Quantum Max Cut on a graph with 11 vertices and 18 edges

On 11 qubits, hᵢⱼ = (1 − SWAPᵢⱼ)/2 projects on a singlet. Bound the top eigenvalue λ of Σ hᵢⱼ over the 18 edges 1–2, 1–4, 1–6, 2–3, 2–4, 3–4, 3–5, 4–5, 5–6, 6–7, 6–11, 7–8, 7–9, 8–9, 8–10, 9–10, 9–11, 10–11.

Bounds are rounded outwards (lower ones down, upper ones up). Percentages come from the printed bounds, and the share of λ that the matching achieves is rounded down.

Any state's score bounds λ from below. A maximum cut, {1,3,5,7,10,11} | {2,4,6,8,9}, misses 2–4, 3–5, 8–9, 10–11, and scores 14/2 as a product state. Singlets on the matching 1–4, 3–5, 6–11, 7–9, 8–10 leave 1/4 on the other edges, and score 5 + 13/4 = 8.25.

From above, a star of d edges has Σh ≤ (d+1)/2, so the positive parts of 2⟨h⟩ − 1 form a fractional matching. Its dual, yᵢ + yⱼ ≥ 1 with y = 1/2 on every vertex, gives λ ≤ (18 + 5.5)/2 = 11.75.

Squares of Hermitian operators are nonnegative, and expand by h² = h and {hᵢⱼ, hᵢₖ} = (hᵢⱼ + hᵢₖ − hⱼₖ)/2. Images are under the 8 symmetries generated by (7 11)(8 10), (1 5)(2 3) and (1 7)(2 8)(3 10)(4 9)(5 11).
  (4 − 2h₁,₂ − 3h₂,₃ − h₂,₄)² = 16 − 8h₁,₂ − 10.5h₂,₃ − 4.5h₂,₄ − 3h₁,₃ − h₁,₄ − 1.5h₃,₄, weight 4, 4 images
  (8 − 4h₁,₂ − 6h₂,₃ − 3h₂,₄)² = 64 − 30h₁,₂ − 39h₂,₃ − 24h₂,₄ − 12h₁,₃ − 6h₁,₄ − 9h₃,₄, weight 3, 4 images
  (3 − 2(h₁,₄ + h₄,₅))² = 9 − 6(h₁,₄ + h₄,₅) − 2h₁,₅, weight 16, 2 images
  (5 − 2(h₁,₆ + h₅,₆ + h₆,₇ + h₆,₁₁))² = 25 − 10(h₁,₆ + h₅,₆ + h₆,₇ + h₆,₁₁) − 2(h₁,₅ + h₁,₇ + h₁,₁₁ + h₅,₇ + h₅,₁₁ + h₇,₁₁), weight 32
  (3 − 2(h₁,₂ + h₁,₄ + h₂,₄))² = 9 − 6(h₁,₂ + h₁,₄ + h₂,₄), weight 33, 4 images
The weighted sum is ≥ 0, with constant 4×4×16 + 4×3×64 + 2×16×9 + 32×25 + 4×33×9 = 3300. Dropping non-edges, each coefficient of −h should reach 320:
  1–2, 3–5, 7–8, 10–11: 4×8 + 3×30 + 33×6 = 320
  1–4, 4–5, 7–9, 9–11: 4×1 + 3×6 + 16×6 + 33×6 = 316, short by 4 each
  1–6, 5–6, 6–7, 6–11: 32×10 = 320
  2–3, 8–10: 2×4×10.5 + 2×3×39 = 318, short by 2 each
  2–4, 3–4, 8–9, 9–10: 4×4.5 + 4×1.5 + 3×24 + 3×9 + 33×6 = 321
Since h ≤ 1, λ ≤ (3300 + 20)/320 = 10.375.

Diagonalization certifies 9.66930 ≤ λ ≤ 9.66931. Measured from the lower end, the stars are 22% off and these squares 7.3%. At level k of a hierarchy, a semidefinite program finds the best sum of squares of degree-k polynomials in Paulis or swaps:
  Pauli level 1 (15 moments): λ ≤ 12.7153, 32% off
  swap level 1 (188 moments): λ ≤ 9.7947, 1.3% off
  Pauli level 2 (188 moments, 0.1 s): λ ≤ 9.7111, 0.43% off
  swap level 1 plus products of two edges (619 moments, 0.9 s): λ ≤ 9.66935, <0.001% off

Uncertified ⟨h⟩ at swap level 1 (in brackets, the top eigenstate), for one edge of each symmetry class: 0.46 (0.38) on 1–2, 0.66 (0.70) on 1–4, 0.59 (0.58) on 1–6, 0.85 (0.92) on 2–3, 0.31 (0.29) on 2–4. The relaxation puts 17.611 on the 55 pairs within {1…11}, where a total spin ≥ 1/2 allows (11 − 1)(11 + 3)/8 = 17.5. That constraint alone gives 9.7742, closing 16% of the gap. Summed before rounding, the relaxation puts 3.719 on 1–2, 1–4, 2–3, 2–4, 3–4, 3–5, 4–5, whose top eigenvalue is ≈ 3.707. That constraint with its symmetry images gives 9.7902, closing 4% of the gap.

Total spin 11/2 scores 0. For each lower total spin S, the top eigenvalue, and its bound from swap level 1 with ⟨hS²⟩ = S(S+1)⟨h⟩ imposed:
  S = 9/2, irrep [10,1], dimension 11 − 1 = 10: 3; bound 3.027
  S = 7/2, irrep [9,2], dimension 55 − 11 = 44: 5.493; bound 5.698
  S = 5/2, irrep [8,3], dimension 165 − 55 = 110: 7.520; bound 7.697
  S = 3/2, irrep [7,4], dimension 330 − 165 = 165: 8.612; bound 9.027
  S = 1/2, irrep [6,5], dimension 462 − 330 = 132: 9.669; bound 9.772
Only S = 1/2 has a bound reaching λ.

By the printed squares alone, the matching achieves 8.25/10.375 ≥ 79.5% of λ.